Gap of the spin-5/2 XXZ ferromagnet with kinks

An infinite spin-5/2 chain has H = Σhᵢ, with h = 25/4 − SᶻSᶻ′ − (7/25)(SˣSˣ′ + SʸSʸ′) + (12/5)(Sᶻ − Sᶻ′), where the prime marks the right site. Bound Δ, the infimum of the positive spectrum above the two polarized states and the kinks from down on the left to up on the right.

All bounds are rounded outwards (lower ones down, upper ones up). The percentage width comes from the printed bounds, as does the percentage after “at least”, which is rounded down.

Count Sᶻ + 5/2 particles on each site. A diagonal similarity turns −H into a Markov generator. A particle hops from a site with a to a neighbour with b at rate u(a)v(b) times 49/50 to the right and 1/50 to the left, where u(1…5) = 1, 2, 3, 4, 5 and v(0…4) = 5, 4, 3, 2, 1. By occupations, minus the generator has these nonzero blocks on one bond:
01 10 (and 1 more with this spectrum): [[1,−1], [−49,49]]/10, eigenvalues 0, 5
02 11 20 (and 1 more with this spectrum): [[5,−5,0], [−98,100,−2], [0,−245,245]]/25, characteristic polynomial x(125x² − 1750x + 5049), eigenvalues 0, 4.07, 9.93
03 12 21 30 (and 1 more with this spectrum): [[15,−15,0,0], [−147,155,−8,0], [0,−392,395,−3], [0,0,−735,735]]/50, eigenvalues 0, 3.14, 8.03, 14.8
04 13 22 31 40 (and 1 more with this spectrum): [[10,−10,0,0,0], [−49,55,−6,0,0], [0,−147,150,−3,0], [0,0,−294,295,−1], [0,0,0,−490,490]]/25, eigenvalues 0, 2.24, 6.12, 11.9, 19.7
05 14 23 32 41 50: [[25,−25,0,0,0,0], [−49,65,−16,0,0,0], [0,−196,205,−9,0,0], [0,0,−441,445,−4,0], [0,0,0,−784,785,−1], [0,0,0,0,−1225,1225]]/50, eigenvalues 0, 1.37, 4.21, 9.04, 15.8, …
The largest eigenvalue of any block is at most 123/5. The slowest blocks on two bonds are
001 010 100 (and 1 more with this spectrum): [[1,−1,0], [−49,50,−1], [0,−49,49]]/10, eigenvalues 0, 43/10, 57/10
002 011 020 101 110 200 (and 1 more with this spectrum): [[10,−10,0,0,0,0], [−196,205,−4,−5,0,0], [0,−490,500,0,−10,0], [0,−245,0,250,−5,0], [0,0,−196,−245,445,−4], [0,0,0,0,−490,490]]/50, eigenvalues 0, 3.75, 5.29, 8.17, 9.95, …
3 particles (and 1 more with this spectrum): eigenvalues 0, 2.99, 5.08, 7.13, 8.76, …
4 particles (and 1 more with this spectrum): eigenvalues 0, 2.16, 4.90, 5.78, 7.49, …
5 particles (and 1 more with this spectrum): eigenvalues 0, 1.34, 3.97, 4.86, 6.48, …
6 particles (and 1 more with this spectrum): eigenvalues 0, 2.16, 4.45, 5.57, 6.05, …
7 particles (and 1 more with this spectrum): eigenvalues 0, 2.96, 3.90, 5.50, 7.25, …

Upper bounds. A lone particle or hole has the band w(1 − (7/25)cos k), with w = 5, so Δ ≤ 18/5. A kink's sector has exactly one zero mode, so by min–max the second level of any truncation is at least Δ. The configurations …0055…, …001455…, …0010455…, …002355…, …0015455… give [[25,−25,0,0,0], [−49,75,−5,−16,−5], [0,−245,275,0,0], [0,−196,0,225,0], [0,−245,0,0,275]]/50, whose lowest level is about 0.0201 and whose second is at most 1.401. A droplet, a few particles in the empty chain or holes in the full one, has no zero mode, so its first level counts. It is taken up to translation, at k = 0. Keeping more and more configurations, and leaving out sectors that repeat a last bound:
sector of | configurations kept | Δ ≤ | seconds, including any abandoned larger truncations
…0055… | 5, 23, 240 | 1.401, 1.3089, 1.30729 | 0.8
…00155… | 7, 30, 294 | 2.23, 2.09, 2.09 | 0.6
…00255… | 8, 34, 325 | 3.06, 2.81, 2.81 | 0.7
…00200… | 3, 5, 9, 15, 31 | 7.19, 7.03, 7.00, 7.00, 7.00 | 0.03
…00300… | 6, 15, 45, 120, 496 | 10.5, 10.2, 10.1, 10.1, 10.1 | 0.8
…00400… | 7, 22, 95, 372 | 14.2, 13.1, 12.9, 12.9 | 1
…00500… | 8, 30, 175 | 17.3, 15.6, 15.3 | 1
…005100… | 12, 51, 331 | 19.5, 17.7, 17.4 | 1

Lower bounds. Let εₘ be the least nonzero level of m consecutive terms with open ends. Terms more than 1 apart commute, so their products are ≥ 0, and ‖h‖ ≤ 123/5. Squaring the block and adding its translates, as Knabe did, then gives Δ ≥ (mεₘ − 123/5)/(m − 1), which no length below makes positive. More flexibly, a semidefinite program makes Σᵢⱼhᵢhⱼ/(m − |i − j|) − γΣhᵢ/m + Y⊗1 − 1⊗Y ≥ 0 on the block, where Y acts on the excited states of m − 1 terms, within each class of strings that they connect. Over all translates Y cancels and only distant products are missing, so H² ≥ γH and Δ ≥ γ.
m | largest matrix | εₘ ≥ | particles in it | unknowns in Y | γ | seconds
2 | 27 | 1.337 | 5 | 55 | 1.30662 | 0.09
3 | 146 | 1.309 | 10 | 2058 | 1.30727 | 5

What mattered at m = 2. Each version of that inequality is limited by a worst block state (uncertified), whose products at distance 0, 1, … add up to about the best γ, in units of its energy.
version | % of its energy in the leading parts of h, by particles n on the bond | products by distance | γ
Y = 0 | n = 5: 97, n = 1: 1, n = 9: 1, the rest: 1 | 1.482, −0.233 | 1.249
full | n = 5: 98, n = 1: 1, n = 9: 1, the rest: <1 | 1.434, −0.128 | 1.30662

So 1.30727 ≤ Δ ≤ 1.30729, a width of 0.0015% of the upper bound. The sector of …0055… therefore has a level at least 63% below the lone particle's and hole's bands.